30 strictly correlated electrons in a harmonic dot

In the continuous plane, 30 electrons have the angle-averaged density ρ of oscillator orbitals of unit length. By radial nodes and angular momentum, the occupations are 2 in (0, 0), 4 in (0, 1), 4 in (0, 2), 2 in (1, 0), 4 in (0, 3), 4 in (1, 1), 4 in (0, 4), 4 in (1, 2) and 2 in (2, 0). Pairs at distance d repel with w = 1/d. V is the least mean repulsion of any plan, a joint distribution of the 30 positions with density ρ.

Bounds on V are rounded outwards (lower ones down, upper ones up), and percentages come from the printed numbers unless stated otherwise.

A first bound uses only ∫r²ρ = 2·1 + 4·2 + 4·3 + 2·3 + 4·4 + 4·4 + 4·5 + 4·5 + 2·5 = 110. As Σ_{i<j} d² = 30Σ|r_i|² − |Σr_i|², the mean d² of the 435 pairs is at most (2/29)·110 ≈ 7.59, and since w is falling and convex in d², V is at least 435 times w at that d²: V ≥ 157.

Upper bounds. The mean number N(r) within r is 1, 2, … at r = 0.423, 0.610, 0.753, 0.873, 0.977, 1.07, 1.16, 1.25, 1.33, 1.41, 1.49, 1.57, 1.64, 1.72, 1.79, 1.87, 1.94, 2.01, 2.07, 2.14, 2.21, 2.28, 2.36, 2.43, 2.52, 2.61, 2.72, 2.85, 3.06. Cut ρ into 3000 thin annuli of equal weight, deal them into 100 equally likely configurations, optimize each one's angles and rotate it at random. Placing electrons at N(r) = t, 1 + t, 2 + t, … for 0 < t < 1 gives V ≤ 220.750, the zigzag t, 2 − t, 2 + t, 4 − t, 4 + t, … gives 220.595, and annealing the deal gives 220.342 (27 s).

Lower bounds. Suppose w ≥ g = u(r) + u(r′) + Σ_{l≤L} K_l(r, r′) cos lθ at all radii and mutual angles θ, where each kernel K_l is positive semidefinite. Summed over all pairs and self-pairs, its term is a sum of squared multipole moments, which average at least those of ρ (zero for l > 0). So V ≥ 29∫ρu + ½∬ρρK₀ − ½Σ∫ρK_l(r, r). A semidefinite program finds g in 22 radial splines, and interval arithmetic checks it everywhere, lowering it slightly where needed. Gaps to the best plan are relative to its repulsion:
L | unknowns | V ≥ | gap | time | g at r = r′ = 1.8
0 | 253 | 137.534 | 38% | 5 s | 0.278
1 | 506 | 180.384 | 18% | 8 s | 0.393 + 0.188 cos θ
2 | 759 | 199.056 | 9.7% | 10 s | 0.462 + 0.287 cos θ + 0.103 cos 2θ
3 | 1012 | 208.561 | 5.3% | 8 s | 0.510 + 0.359 cos θ + 0.163 cos 2θ + 0.063 cos 3θ
4 | 1265 | 213.755 | 3.0% | 11 s | 0.545 + 0.416 cos θ + 0.209 cos 2θ + 0.103 cos 3θ + 0.041 cos 4θ
6 | 1771 | 218.355 | 0.90% | 19 s | 0.595 + 0.497 cos θ + 0.281 cos 2θ + 0.164 cos 3θ + 0.092 cos 4θ + 0.047 cos 5θ + 0.017 cos 6θ
8 | 2277 | 219.747 | 0.27% | 28 s | 0.623 + 0.546 cos θ + 0.323 cos 2θ + 0.201 cos 3θ + 0.124 cos 4θ + 0.073 cos 5θ + 0.040 cos 6θ + 0.019 cos 7θ + 0.007 cos 8θ
12 | 3289 | 220.166 | 0.080% | 59 s | 0.641 + 0.577 cos θ + 0.351 cos 2θ + 0.226 cos 3θ + 0.146 cos 4θ + 0.092 cos 5θ + 0.057 cos 6θ + 0.033 cos 7θ + 0.018 cos 8θ + 0.009 cos 9θ + 0.004 cos 10θ + 0.001 cos 11θ
Terms of g under 0.0005 in size are left out.

So 220.166 ≤ V ≤ 220.342. What follows is uncertified. In the best plan, multipole fluctuations account for 2% of the unrounded gap (l = 0), 2% (l = 1), 2% (l = 2), 2% (l = 3), 3% (l = 5), 2% (l = 7) and 2% (l = 8). The rest is any other l, w − g on the plan's pairs, and discretization.

The bound's derivative approximates the Kantorovich potential v = δV/δρ; a trap −v would balance the repulsion. The last three columns are averages over the best plan, for an electron at r and for the count within r:
r | N(r) | ρ | v − v(3.4) | r² × outward force | distance to nearest neighbour | count's variance
0.18 | 0.19 | 1.9 | 11.2 | 0.02 | 0.81 | 0.2
0.32 | 0.59 | 1.8 | 11.1 | 0.11 | 0.79 | 0.2
0.85 | 3.80 | 1.6 | 10.2 | 1.74 | 0.79 | 0.2
1.2 | 7.45 | 1.6 | 9.15 | 4.74 | 0.82 | 0.6
1.4 | 9.88 | 1.4 | 8.44 | 7.48 | 0.82 | 1.2
1.7 | 13.74 | 1.2 | 7.21 | 12.58 | 0.85 | 1.1
1.9 | 16.49 | 1.2 | 6.31 | 16.96 | 0.90 | 1.1
2.1 | 19.38 | 1.1 | 5.35 | 21.71 | 0.89 | 1.1
2.4 | 23.59 | 0.86 | 3.87 | 28.00 | 0.96 | 0.5
2.6 | 25.91 | 0.62 | 2.93 | 30.41 | 1.1 | 0.2
3.2 | 29.42 | 0.12 | 0.608 | 33.00 | 1.4 | 0.2
3.4 | 29.75 | 0.052 | 0 | 33.10 | 1.5 | 0.2

How closely the rounded series for g follow w at r = r′ = 1.8 (rounded and not yet lowered, they can slightly exceed it):
θ | w | L = 1 | L = 2 | L = 4 | L = 12
15° | 2.128 | 0.575 | 0.828 | 1.221 | 1.731
30° | 1.073 | 0.556 | 0.762 | 0.989 | 1.072
45° | 0.726 | 0.526 | 0.665 | 0.725 | 0.725
60° | 0.556 | 0.487 | 0.554 | 0.525 | 0.555
75° | 0.456 | 0.442 | 0.447 | 0.419 | 0.457
90° | 0.393 | 0.393 | 0.359 | 0.377 | 0.393
105° | 0.350 | 0.344 | 0.299 | 0.350 | 0.352
120° | 0.321 | 0.299 | 0.267 | 0.315 | 0.322
150° | 0.288 | 0.230 | 0.265 | 0.269 | 0.287
180° | 0.278 | 0.205 | 0.278 | 0.276 | 0.279

Each program's dual is a relaxed pair distribution. In any plan 30 + 2⟨Σ_{i<j} cos lθ⟩ is a mean square, but these distributions need to keep it nonnegative only for l ≤ L:
l | L = 1 | L = 2 | L = 4 | L = 12 | plan
1 | 0.1 | 0.2 | 0.2 | 0.1 | 0.2
2 | −831 | 0.5 | 0.5 | 1.3 | 1.4
3 | 115 | −814 | 3 | 1.2 | 0.6
4 | 873 | 130 | 2.1 | 0.9 | 1.9
5 | −109 | 91 | −732 | 8 | 5
6 | −782 | 832 | 158 | 9 | 9